Metropolis dynamics of the Lifson–Roig helix–coil model

Each residue of an infinite chain is coil (c) or helical (h). A configuration's weight has a factor 2/3 for each h between two h's and 1/3 for each h that is next to a c. Each site flips at the rate min(1, new weight/old weight). Bound the generator's gap Δ in equilibrium.

All bounds are rounded outwards (lower ones down, upper ones up), and the certificate's g − Σa is rounded down. The percentage width comes from the printed bounds.

Minus the generator is H = Σhᵢ, where hᵢ flips site i (the dot), and is a projector times the sum g of its two rates:
context | c → h | h → c | g
cc·cc cc·ch cc·hc ch·cc ch·ch hc·cc hc·ch hc·hc | 1/3 | 1 | 4/3
cc·hh ch·hc hc·hh hh·cc hh·ch | 2/3 | 1 | 5/3
ch·hh hh·hc | 1 | 3/4 | 7/4
hh·hh | 1 | 3/8 | 11/8

Path coupling gives Δ ≥ κ if a one-site difference between two copies always heals faster, by κ, than it spreads. It spreads to a neighbour at the difference of that neighbour's two flip rates. The worst contexts, one for each net rate:
context | healing rate | spreading rates at offsets −2,−1,1,2 | net
cchh·hhhc | 11/8 | 0, 1/4, 5/8, 1/4 | 1/4
cchh·hhhh | 11/8 | 0, 1/4, 5/8, 3/8 | 1/8
chhh·hhhc | 11/8 | 1/4, 5/8, 5/8, 1/4 | −3/8
chhh·hhhh | 11/8 | 1/4, 5/8, 5/8, 3/8 | −1/2
hhhh·hhhh | 11/8 | 3/8, 5/8, 5/8, 3/8 | −5/8
So it fails.

On 2 free sites (in parentheses) between fixed ones, the slowest blocks of H are
cc(cc,ch,hc,hh)hc (and 3 more with this spectrum): [[2,−1,−1,0], [−3,5,0,−2], [−3,0,5,−2], [0,−3,−3,6]]/3, characteristic polynomial x(3x − 5)(9x² − 39x + 34), eigenvalues 0, (13 − √33)/6, 5/3, (13 + √33)/6
cc(cc,ch,hc,hh)hh (and 3 more with this spectrum): [[12,−8,−4,0], [−12,20,0,−8], [−12,0,24,−12], [0,−12,−9,21]]/12, characteristic polynomial x(36x³ − 231x² + 459x − 286), eigenvalues 0, 1.32, 1.87, 3.23
ch(cc,ch,hc,hh)hc: [[8,−4,−4,0], [−12,24,0,−12], [−12,0,24,−12], [0,−9,−9,18]]/12, eigenvalues 0, 1, 2, 19/6
ch(cc,ch,hc,hh)hh (and 1 more with this spectrum): [[24,−16,−8,0], [−24,48,0,−24], [−24,0,48,−24], [0,−18,−9,27]]/24, characteristic polynomial x(x − 2)(8x² − 33x + 26), eigenvalues 0, (33 − √257)/16, 2, (33 + √257)/16
hh(cc,ch,hc,hh)hh: [[32,−16,−16,0], [−24,48,0,−24], [−24,0,48,−24], [0,−9,−9,18]]/24, eigenvalues 0, 1, 2, 37/12

On 3 free sites, the slowest blocks of H are
ch(ccc,cch,chc,chh,hcc,hch,hhc,hhh)hh (and 1 more with this spectrum): [[32,−16,−8,0,−8,0,0,0], [−24,48,0,−16,0,−8,0,0], [−24,0,64,−24,0,0,−16,0], [0,−24,−18,66,0,0,0,−24], [−24,0,0,0,56,−16,−16,0], [0,−24,0,0,−24,72,0,−24], [0,0,−24,0,−24,0,72,−24], [0,0,0,−18,0,−9,−9,36]]/24, eigenvalues 0, 0.953, 1.63, 1.97, 2.40, …
hh(ccc,cch,chc,chh,hcc,hch,hhc,hhh)hh: [[40,−16,−8,0,−16,0,0,0], [−24,56,0,−16,0,−16,0,0], [−24,0,72,−24,0,0,−24,0], [0,−24,−18,66,0,0,0,−24], [−24,0,0,0,56,−16,−16,0], [0,−24,0,0,−24,72,0,−24], [0,0,−18,0,−24,0,66,−24], [0,0,0,−9,0,−9,−9,27]]/24, characteristic polynomial x(12x² − 61x + 69)(288x⁵ − 3996x⁴ + 20863x³ − 50799x² + 56988x − 22960), eigenvalues 0, 0.911, (61 − √409)/24, 2.01, 2.45, …

A short certificate, checked exactly, is M = 0.5{h₁,h₂} + 0.5{h₂,h₃} + {h₁,h₃} + ΣᵢΣ_P aᵢ(P) g(P) Pᵢ ≥ 0, where h = Σg(P) P, with one projector P for each context:
context | g | a₁, a₂, a₃ | g − Σa
cc·cc | 4/3 | 0.3, −0.1, 0.32 | 0.813
cc·ch | 4/3 | −0.08, 0.2, 0.4 | 0.813
cc·hc | 4/3 | −0.15, 0.4, 0.27 | 0.813
cc·hh | 5/3 | 0.17, 0.35, 0.33 | 0.816
ch·cc | 4/3 | 0.3, 0.35, −0.13 | 0.813
ch·ch | 4/3 | −0.1, 0.8, −0.18 | 0.813
ch·hc | 5/3 | 0.6, −0.3, 0.55 | 0.816
ch·hh | 7/4 | 0.22, −0.2, 0.92 | 0.81
hc·cc | 4/3 | 0.4, 0.2, −0.08 | 0.813
hc·ch | 4/3 | −0.2, 0.85, −0.13 | 0.813
hc·hc | 4/3 | −0.2, 0.8, −0.08 | 0.813
hc·hh, hh·ch | 5/3 | 0.2, 0.5, 0.15 | 0.816
hh·cc | 5/3 | 0.35, 0.35, 0.15 | 0.816
hh·hc | 7/4 | 0.9, −0.2, 0.24 | 0.81
hh·hh | 11/8 | 0.2, 0.15, 0.21 | 0.815
The anticommutators have total weight 1 at each distance up to 2, as in H², and farther terms commute and have products ≥ 0. So the translates of M add up to at most H² − 0.81H, and Δ ≥ 0.81.

The transfer matrix on cc, ch, hc, hh is [[3,3,0,0], [0,0,1,1], [3,3,0,0], [0,0,1,2]]/3. From x(9x³ − 15x² + 3x + 1) = 0 its top eigenvalue is 1.362, with left vector (1, 1, 0.3620, 0.4794) and right (1, 0.3620, 1, 0.4794). Unrounded, these give P(ccc) = 0.376, P(cch) = 0.136, P(chc) = 0.125, P(chh) = 0.060, P(hcc) = 0.136, P(hch) = 0.049, P(hhc) = 0.060, P(hhh) = 0.058.

Upper bounds. A test function Σₓe^(ikx)uₓ gives Δ ≤ f/S, its Dirichlet form over its variance, per site. Below, [w] is 1 where the string w occurs and 0 elsewhere. For u = [c] at k = 0, f sums probability × rate × |change|² over one direction of each move that contributes: c(h→c) 0.185 × 1 × 1; h(h→c)c 0.0600 × 1 × 1; ch(h→c)hc 0.0150 × 1 × 1; ch(h→c)hh 0.0144 × 3/4 × 1; hh(h→c)hc 0.0144 × 3/4 × 1; hh(h→c)hh 0.0138 × 3/8 × 1. S is the Fourier sum of the covariances at all distances, and both come from unrounded values. The best few distinct bounds from each length of string, with k the best multiple of π/2 or π/3 for each u:
u | mean | covariance at distance 0, 1, … | k | S | f | Δ ≤
[c] | 0.697 | 0.211, 0.0259, 0.0151 | 0 | 0.307 | 0.287 | 0.935
[cc] | 0.512 | 0.250, 0.114, 0.0139 | 0 | 0.529 | 0.621 | 1.18
[hh] | 0.118 | 0.104, 0.0437, 0.0143 | 0 | 0.236 | 0.287 | 1.22
[ccc] | 0.376 | 0.235, 0.135, 0.0614 | 0 | 0.655 | 0.900 | 1.38
[hhh] | 0.0576 | 0.0542, 0.0249, 0.0105 | 0 | 0.136 | 0.207 | 1.53
[cccc] | 0.276 | 0.200, 0.126, 0.0726, 0.0331 | 0 | 0.679 | 1.06 | 1.57
Optimizing u on 3, 4, 5, 7, 9 sites (4, 8, 16, 64, 256 parameters, 0.8 s) gives Δ ≤ 0.9204, 0.9162, 0.9152, 0.9150, 0.9150 at k = 0.

Lower bounds. Let εₘ be the least nonzero level of m consecutive terms with the worst fixed boundary. Terms more than 2 apart commute, so their products are ≥ 0, and ‖h‖ ≤ 7/4. Squaring the block and adding its translates, as Knabe did, then gives Δ ≥ (mεₘ − 2² × 7/4)/(m − 2). More flexibly, a semidefinite program makes Σᵢⱼhᵢhⱼ/(m − |i − j|) − γΣhᵢ/m + Y⊗1 − 1⊗Y ≥ 0 on the block, where Y acts on the excited states of m − 1 terms, within each class of strings that they connect. Over all translates Y cancels and only distant products are missing, so H² ≥ γH and Δ ≥ γ.
m | largest matrix | εₘ ≥ | that boundary | Knabe | unknowns in Y | γ | seconds
3 | 8 | 0.9112 | hh…hh | none | 96 | 0.829 | 0.1
4 | 16 | 0.8910 | hh…hh | none | 448 | 0.897 | 0.2
5 | 32 | 0.8909 | hh…hh | none | 1920 | 0.9108 | 3
6 | 64 | 0.8951 | hh…hh | none | – | not run | 0.04
7 | 128 | 0.8991 | hh…hh | none | – | not run | 0.3
8 | 256 | 0.9021 | hh…hh | 0.0361 | – | not run | 0.9

What mattered at m = 5. Each version of that inequality is limited by a worst block state (uncertified), whose products at distance 0, 1, … add up to about the best γ, in units of its energy. With Y = 0 it has 11.7, 23.9, 28.8, 23.9, 11.7% of its energy on successive terms, whereas Y forces equal shares.
version | % of its energy in the leading contexts | products by distance | γ
Y = 0 | hh·hh: 21, cc·hh: 11, hh·cc: 11, hc·hh: 11, the rest: 46 | 1.549, −0.648, −0.230, 0.009, 0.001 | 0.681
no products beyond distance 2 | hh·hh: 16, cc·cc: 8, cc·hh: 7, hh·cc: 7, the rest: 62 | 1.502, −0.457, −0.198 | 0.847
full | cc·cc: 12, cc·hc: 8, ch·cc: 8, cc·hh: 8, the rest: 64 | 1.480, −0.378, −0.203, 0.009, 0.003 | 0.9108

So 0.9108 ≤ Δ ≤ 0.9150, a width of 0.46% of the upper bound.